Rotating before bounding: the Majorana–Hubbard model on a graph of six sites and six bonds

The γᵢ are Hermitian, with γᵢγⱼ + γⱼγᵢ = 2δᵢⱼ, and act on 8 states, of both fermion parities. A string is a Hermitian product such as iγ₁γ₂, and squares to 1. Enclose the lowest eigenvalue E₀ of
  (a) H = iγ₁γ₂ + iγ₁γ₃ + iγ₂γ₄ + iγ₃γ₅ + iγ₄γ₅ + iγ₄γ₆ − 2γ₁γ₂γ₃γ₄ + 2γ₂γ₃γ₄γ₅
  (b) H = iγ₁γ₂ + iγ₁γ₃ + 2iγ₂γ₄ + iγ₃γ₅ + 2iγ₄γ₅ + iγ₄γ₆ + 2γ₁γ₂γ₃γ₅ + 3γ₁γ₂γ₄γ₅ + γ₁γ₂γ₄γ₆

Bounds, including intermediate ones, are rounded outwards (lower ones down, upper ones up). Percentages come from the rounded numbers as printed.

(a) A sum Σ aP of mutually anticommuting strings squares to Σ a², so it is at least −√(Σ a²). Splitting the terms into such groups,
  iγ₁γ₂ + iγ₁γ₃ + 2γ₂γ₃γ₄γ₅ ≥ −√(1 + 1 + 4) = −√6
  iγ₂γ₄ + iγ₄γ₆ ≥ −√(1 + 1) = −√2
  −2γ₁γ₂γ₃γ₄ + iγ₃γ₅ + iγ₄γ₅ ≥ −√(4 + 1 + 1) = −√6
and E₀ ≥ −√2 − 2√6 ≥ −6.3132.

A unitary U = exp(iθG/2) keeps the spectrum but changes this bound, so G and θ can be chosen to improve it. A string P that anticommutes with G becomes U†PU = cP + i·sPG, where c = cos θ and s = sin θ. G = iγ₁γ₅ with c = 0.6, s = 0.8 sends
  iγ₁γ₂ → (3i/5)γ₁γ₂ + (4i/5)γ₂γ₅, iγ₁γ₃ → (3i/5)γ₁γ₃ + (4i/5)γ₃γ₅, iγ₃γ₅ → (3i/5)γ₃γ₅ − (4i/5)γ₁γ₃, iγ₄γ₅ → (3i/5)γ₄γ₅ − (4i/5)γ₁γ₄, −2γ₁γ₂γ₃γ₄ → −1.2γ₁γ₂γ₃γ₄ − 1.6γ₂γ₃γ₄γ₅, 2γ₂γ₃γ₄γ₅ → 1.2γ₂γ₃γ₄γ₅ − 1.6γ₁γ₂γ₃γ₄
and gives H′ = (3i/5)γ₁γ₂ + (4i/5)γ₂γ₅ − (i/5)γ₁γ₃ + (7i/5)γ₃γ₅ + iγ₂γ₄ + (3i/5)γ₄γ₅ − (4i/5)γ₁γ₄ + iγ₄γ₆ − 2.8γ₁γ₂γ₃γ₄ − 0.4γ₂γ₃γ₄γ₅.

Grouping again,
  (3i/5)γ₁γ₂ − (i/5)γ₁γ₃ − 0.4γ₂γ₃γ₄γ₅ ≥ −0.749
  −(4i/5)γ₁γ₄ + iγ₂γ₄ + iγ₄γ₆ ≥ −1.625
  −2.8γ₁γ₂γ₃γ₄ + (4i/5)γ₂γ₅ + (7i/5)γ₃γ₅ + (3i/5)γ₄γ₅ ≥ −3.287
so E₀ ≥ −5.661.

For an upper bound, use the original H and start from the state with iγ₁γ₂ = iγ₃γ₅ = iγ₄γ₆ = −1. Apply U in turn for
  G = γ₁γ₂γ₄γ₅, c₁ = 21/29, s₁ = 20/29
  G = iγ₂γ₃, c₂ = 21/29, s₂ = 20/29
  G = iγ₅γ₆, c₃ = 15/17, s₃ = −8/17
  G = iγ₁γ₅, c₄ = 40/41, s₄ = 9/41
Only products of the fixed strings have nonzero means in the starting state, so ⟨iγ₁γ₂⟩ = −c₂c₄ + c₁s₂c₃s₄ = −357420/586177, ⟨iγ₁γ₃⟩ = −s₂c₄ − c₁c₂c₃s₄ = −453935/586177, ⟨iγ₂γ₄⟩ = −s₁s₂ = −400/841, ⟨iγ₃γ₅⟩ = −c₁c₂c₃c₄ + s₂s₄ = −175860/586177, ⟨iγ₄γ₅⟩ = c₁s₃c₄ = −6720/20213, ⟨iγ₄γ₆⟩ = −c₁c₃ = −315/493, ⟨γ₁γ₂γ₃γ₄⟩ = s₁c₄ = 800/1189, ⟨γ₂γ₃γ₄γ₅⟩ = −s₁s₄ = −180/1189. This gives ⟨H⟩ = −357420/586177 − 453935/586177 − 400/841 − 175860/586177 − 6720/20213 − 315/493 − 2·(800/1189) + 2·(−180/1189) ≤ −4.7796.

Hence −5.661 ≤ E₀ ≤ −4.7796, a gap of 18% of the trial energy's depth below the spectrum's mean (at 0). Numerically (uncertified) E₀ ≈ −4.9953, so the lower bound has 76% of the slack.

(b) Grouping the terms,
  iγ₁γ₃ + iγ₃γ₅ + 3γ₁γ₂γ₄γ₅ ≥ −√(1 + 1 + 9) = −√11
  2iγ₂γ₄ + 2γ₁γ₂γ₃γ₅ + 2iγ₄γ₅ ≥ −√(4 + 4 + 4) = −2√3
  iγ₁γ₂ + iγ₄γ₆ + γ₁γ₂γ₄γ₆ ≥ −3 (term by term)
and E₀ ≥ −3 − 2√3 − √11 ≥ −9.7808.

G = iγ₃γ₄ with c = 0.6, s = 0.8 sends
  iγ₁γ₃ → (3i/5)γ₁γ₃ − (4i/5)γ₁γ₄, 2iγ₂γ₄ → (6i/5)γ₂γ₄ + (8i/5)γ₂γ₃, iγ₃γ₅ → (3i/5)γ₃γ₅ − (4i/5)γ₄γ₅, 2iγ₄γ₅ → (6i/5)γ₄γ₅ + (8i/5)γ₃γ₅, iγ₄γ₆ → (3i/5)γ₄γ₆ + (4i/5)γ₃γ₆, 2γ₁γ₂γ₃γ₅ → 1.2γ₁γ₂γ₃γ₅ − 1.6γ₁γ₂γ₄γ₅, 3γ₁γ₂γ₄γ₅ → 1.8γ₁γ₂γ₄γ₅ + 2.4γ₁γ₂γ₃γ₅, γ₁γ₂γ₄γ₆ → 0.6γ₁γ₂γ₄γ₆ + 0.8γ₁γ₂γ₃γ₆
and gives H′ = iγ₁γ₂ + (3i/5)γ₁γ₃ − (4i/5)γ₁γ₄ + (6i/5)γ₂γ₄ + (8i/5)γ₂γ₃ + (11i/5)γ₃γ₅ + (2i/5)γ₄γ₅ + (3i/5)γ₄γ₆ + (4i/5)γ₃γ₆ + 3.6γ₁γ₂γ₃γ₅ + 0.2γ₁γ₂γ₄γ₅ + 0.6γ₁γ₂γ₄γ₆ + 0.8γ₁γ₂γ₃γ₆.
G = iγ₅γ₆ with c = 0.96, s = 0.28 sends
  (11i/5)γ₃γ₅ → (264i/125)γ₃γ₅ − (77i/125)γ₃γ₆, (2i/5)γ₄γ₅ → (48i/125)γ₄γ₅ − (14i/125)γ₄γ₆, (3i/5)γ₄γ₆ → (72i/125)γ₄γ₆ + (21i/125)γ₄γ₅, (4i/5)γ₃γ₆ → (96i/125)γ₃γ₆ + (28i/125)γ₃γ₅, 3.6γ₁γ₂γ₃γ₅ → 3.456γ₁γ₂γ₃γ₅ − 1.008γ₁γ₂γ₃γ₆, 0.2γ₁γ₂γ₄γ₅ → 0.192γ₁γ₂γ₄γ₅ − 0.056γ₁γ₂γ₄γ₆, 0.6γ₁γ₂γ₄γ₆ → 0.576γ₁γ₂γ₄γ₆ + 0.168γ₁γ₂γ₄γ₅, 0.8γ₁γ₂γ₃γ₆ → 0.768γ₁γ₂γ₃γ₆ + 0.224γ₁γ₂γ₃γ₅
and gives H″ = iγ₁γ₂ + (3i/5)γ₁γ₃ − (4i/5)γ₁γ₄ + (6i/5)γ₂γ₄ + (8i/5)γ₂γ₃ + (292i/125)γ₃γ₅ + (19i/125)γ₃γ₆ + (69i/125)γ₄γ₅ + (58i/125)γ₄γ₆ + 3.68γ₁γ₂γ₃γ₅ − 0.24γ₁γ₂γ₃γ₆ + 0.36γ₁γ₂γ₄γ₅ + 0.52γ₁γ₂γ₄γ₆.

Grouping again,
  iγ₁γ₂ ≥ −1
  (3i/5)γ₁γ₃ + (8i/5)γ₂γ₃ + (292i/125)γ₃γ₅ + 0.36γ₁γ₂γ₄γ₅ ≥ −2.917
  −(4i/5)γ₁γ₄ + (6i/5)γ₂γ₄ + 3.68γ₁γ₂γ₃γ₅ + (69i/125)γ₄γ₅ ≥ −3.991
  (19i/125)γ₃γ₆ + (58i/125)γ₄γ₆ ≥ −0.489
  −0.24γ₁γ₂γ₃γ₆ + 0.52γ₁γ₂γ₄γ₆ ≥ −0.573
so E₀ ≥ −8.97.

For an upper bound, use the original H and start from the state with iγ₁γ₂ = iγ₃γ₅ = iγ₄γ₆ = −1. Apply U in turn for
  G = iγ₃γ₄, c₁ = 21/29, s₁ = 20/29
  G = iγ₁γ₄, c₂ = 12/13, s₂ = −5/13
Then ⟨iγ₁γ₂⟩ = −c₂ = −12/13, ⟨iγ₁γ₃⟩ = 0, ⟨iγ₂γ₄⟩ = s₂ = −5/13, ⟨iγ₃γ₅⟩ = ⟨γ₁γ₂γ₄γ₆⟩ = −c₁ = −21/29, ⟨iγ₄γ₅⟩ = −s₁c₂ = −240/377, ⟨iγ₄γ₆⟩ = ⟨γ₁γ₂γ₃γ₅⟩ = −c₁c₂ = −252/377, ⟨γ₁γ₂γ₄γ₅⟩ = −s₁ = −20/29. This gives ⟨H⟩ = −12/13 + 2·(−5/13) − 21/29 + 2·(−240/377) − 252/377 + 2·(−252/377) + 3·(−20/29) − 21/29 = −3200/377 ≤ −8.4880.

Hence −8.97 ≤ E₀ ≤ −8.4880, a gap of 5.7% of the trial energy's depth below the spectrum's mean (at 0). Numerically E₀ ≈ −8.6155, so the lower bound has 74% of the slack.